Gap of a frustration-free condensate with 4 modes

N bosons with annihilators a, b, c, d have the Hamiltonian H/N, where H = 2B₁†B₁ + 3B₂†B₂ + B₃†B₃ + 2B₄†B₄ and
B₁ = ab − 2b²
B₂ = ac − 2bc
B₃ = 2ad − c²
B₄ = 4bd − c²
Bound the least nonzero level Δ as N → ∞.

All bounds are rounded outwards (lower ones down, upper ones up). The percentage width comes from the printed bounds.

H is a sum of positive terms hᵢⱼ, one for each pair of particles. On monomials in the creation operators it acts by differentiation, and is an integer matrix. It conserves n(c) + 2n(d). Two particles: H = [[2,−8], [−4,16]] on ab,b²; H = [[3,−6], [−6,12]] on ac,bc; H = [[4,0,−4], [0,32,−16], [−2,−8,6]] on ad,bd,c²; and H = 0 on any other pair. So a pair term has norm at most 36.265.

Upper bounds. A condensate φ on which every B vanishes has zero energy. Move one boson to an eigenvector of the weighted sum of ∇B∇Bᵀ/|φ|². That state is an eigenstate of H/N up to an error of order 1/√N, so each nonzero eigenvalue x is at least Δ. A search for condensates with low x gave these examples. By amplitudes a:b:c:d,
1:0:0:0 has [[0,0,0,0], [0,2,0,0], [0,0,3,0], [0,0,0,4]], x(x − 2)(x − 3)(x − 4) = 0, so Δ ≤ 2.
0:0:0:1 has [[4,0,0,0], [0,32,0,0], [0,0,0,0], [0,0,0,0]], x²(x − 4)(x − 32) = 0, so Δ ≤ 4.
2:1:0:0 has [[2,−4,0,0], [−4,8,0,0], [0,0,0,0], [0,0,0,48]]/5, x²(x − 2)(5x − 48) = 0, so Δ ≤ 2.
32:16:8:1 has [[708,−1408,−32,128], [−1408,2848,−128,512], [−32,−128,768,−3072], [128,512,−3072,12288]]/1345, x²(361805x² − 4468628x + 9233024) = 0, so Δ ≤ 2.624.
2:1:2:1 has [[9,−14,−4,4], [−14,44,−16,16], [−4,−16,24,−24], [4,16,−24,24]]/5, x²(5x² − 101x + 440) = 0, so Δ ≤ 6.358.
2:1:4:4 has [[114,−100,−64,32], [−100,712,−256,128], [−64,−256,192,−96], [32,128,−96,48]]/37, x²(1369x² − 39442x + 182368) = 0, so Δ ≤ 5.786.

Lower bounds. H² sums products of pair terms that coincide (≥ 0), share one particle (T) or are disjoint (R ≥ 0). If T + tR ≥ κH for n particles and some fixed t, averaging over the n-subsets of N particles gives T + tR(n − 3)/(N − 3) ≥ κH(N − 2)/(n − 2). For large N the left side is at most H², so Δ ≥ κ/(n − 2). For n = 3, κ is the least generalized eigenvalue away from the zero mode. On the classes of connected states on which H acts:
a²b,ab²,b³: H = [[4,−8,0], [−8,20,−24], [0,−8,48]], T = [[8,−48,192], [−48,296,−1200], [64,−400,1632]], κ² − 36κ + 4 = 0, κ = 18 − 8√5
a²c,abc,b²c: H = [[6,−6,0], [−12,17,−20], [0,−10,40]], T = [[18,−48,120], [−96,300,−816], [120,−408,1152]], 5κ² − 159κ + 132 = 0, κ = 0.8531
a²d,abd,ac²,b²d,bc²: H = [[8,0,−4,0,0], [0,38,−16,−8,−4], [−4,−8,12,0,−12], [0,−4,0,80,−16], [0,−2,−12,−16,30]], T = [[32,0,−40,0,48], [0,400,−144,−800,88], [−40,−72,170,256,−292], [0,−400,256,4096,−1136], [48,44,−292,−1136,776]], 155κ⁴ − 12743κ³ + 273448κ² − 1919864κ + 3719296 = 0, κ = 3.154
acd,bcd,c³: H = [[7,−6,−12], [−6,44,−48], [−2,−8,18]], T = [[40,−152,108], [−152,1024,−1080], [18,−180,216]], 17κ² − 444κ + 1116 = 0, κ = 2.817
ad²,bd²,c²d: H = [[8,0,−4], [0,64,−16], [−4,−16,6]], T = [[32,0,−16], [0,2048,−512], [−16,−512,136]], (κ − 4)(κ − 32) = 0, κ = 4
So Δ ≥ 0.111.
For n = 4, t = 1, κ is the least generalized eigenvalue away from the zero mode. On the worst classes of connected states on which H acts:
a³b,a²b²,ab³,b⁴: H = [[6,−8,0,0], [−12,24,−24,0], [0,−16,54,−48], [0,0,−12,96]], T + R = [[24,−96,192,0], [−144,624,−1440,1152], [192,−960,2904,−6336], [0,192,−1584,8064]], (κ − 36)(κ² − 90κ + 24) = 0, κ = 45 − √2001
a³c,a²bc,ab²c,b³c: H = [[9,−6,0,0], [−18,22,−20,0], [0,−20,47,−42], [0,0,−14,84]], T + R = [[54,−96,120,0], [−288,650,−1056,840], [360,−1056,2432,−4800], [0,280,−1600,6240]], 35κ³ − 3993κ² + 96578κ − 156480 = 0, κ = 1.744
a³d,a²bd,a²c²,ab²d,abc²,b³d,b²c²: H = [[12,0,−4,0,0,0,0], [0,44,−16,−8,−4,0,0], [−6,−8,18,0,−12,0,0], [0,−8,0,88,−16,−24,−4], [0,−4,−24,−16,38,0,−32], [0,0,0,−8,0,144,−16], [0,0,0,−2,−16,−24,70]], T + R = [[96,0,−80,0,48,0,0], [0,872,−288,−912,32,192,160], [−120,−144,412,256,−460,0,384], [0,−912,512,5576,−1312,−5136,304], [144,32,−920,−1312,1858,1152,−2888], [0,64,0,−1712,384,16992,−2784], [0,80,384,152,−1444,−4176,4624]], κ = 6.186
a²cd,abcd,ac³,b²cd,bc³: H = [[14,−6,−12,0,0], [−12,53,−48,−20,−12], [−4,−8,27,0,−18], [0,−10,0,104,−48], [0,−2,−18,−16,54]], T + R = [[178,−248,−84,120,288], [−496,2052,−1656,−2688,660], [−28,−276,834,448,−1092], [120,−1344,1344,8832,−5640], [96,110,−1092,−1880,2976]], κ = 7.752
ad³,bd³,c²d²: H = [[12,0,−4], [0,96,−16], [−6,−24,6]], T + R = [[96,0,−32], [0,6144,−1024], [−48,−1536,272]], (κ − 8)(κ − 64) = 0, κ = 8
So Δ ≥ 0.133.

Lower bounds on Δ as n grows. Knabe's version uses only the n-particle gap ε and the pair term's norm, and the other columns are κ/(n − 2):
n | largest matrix | gap ε of H ≥ | Knabe (ε − 36.265)/(n − 2) | t = 0 | t = 1 | t = 100 | seconds
3 | 5 | 9.231 | none | 0.111 | 0.111 | 0.111 | 0.05
4 | 7 | 12.69 | none | 0.111 | 0.133 | 0.217 | 0.05
5 | 9 | 16.1 | none | 0.111 | 0.155 | 0.323 | 0.06
7 | 15 | 19 | none | 0.111 | 0.200 | 0.528 | 0.1
10 | 26 | 20.13 | none | 0.111 | 0.267 | 0.813 | 0.2
15 | 51 | 22.9 | none | 0.111 | 0.377 | 1.20 | 0.3
25 | 126 | 31.68 | none | 0.111 | 0.594 | 1.68 | 2

So 1.68 ≤ Δ ≤ 2, a width of 16% of the upper bound. A worst state (uncertified) at n = 25, t = 100 has mean composition 88:12:≈0:≈0%, against 80:20:0:0% for the nearest tied best condensate above.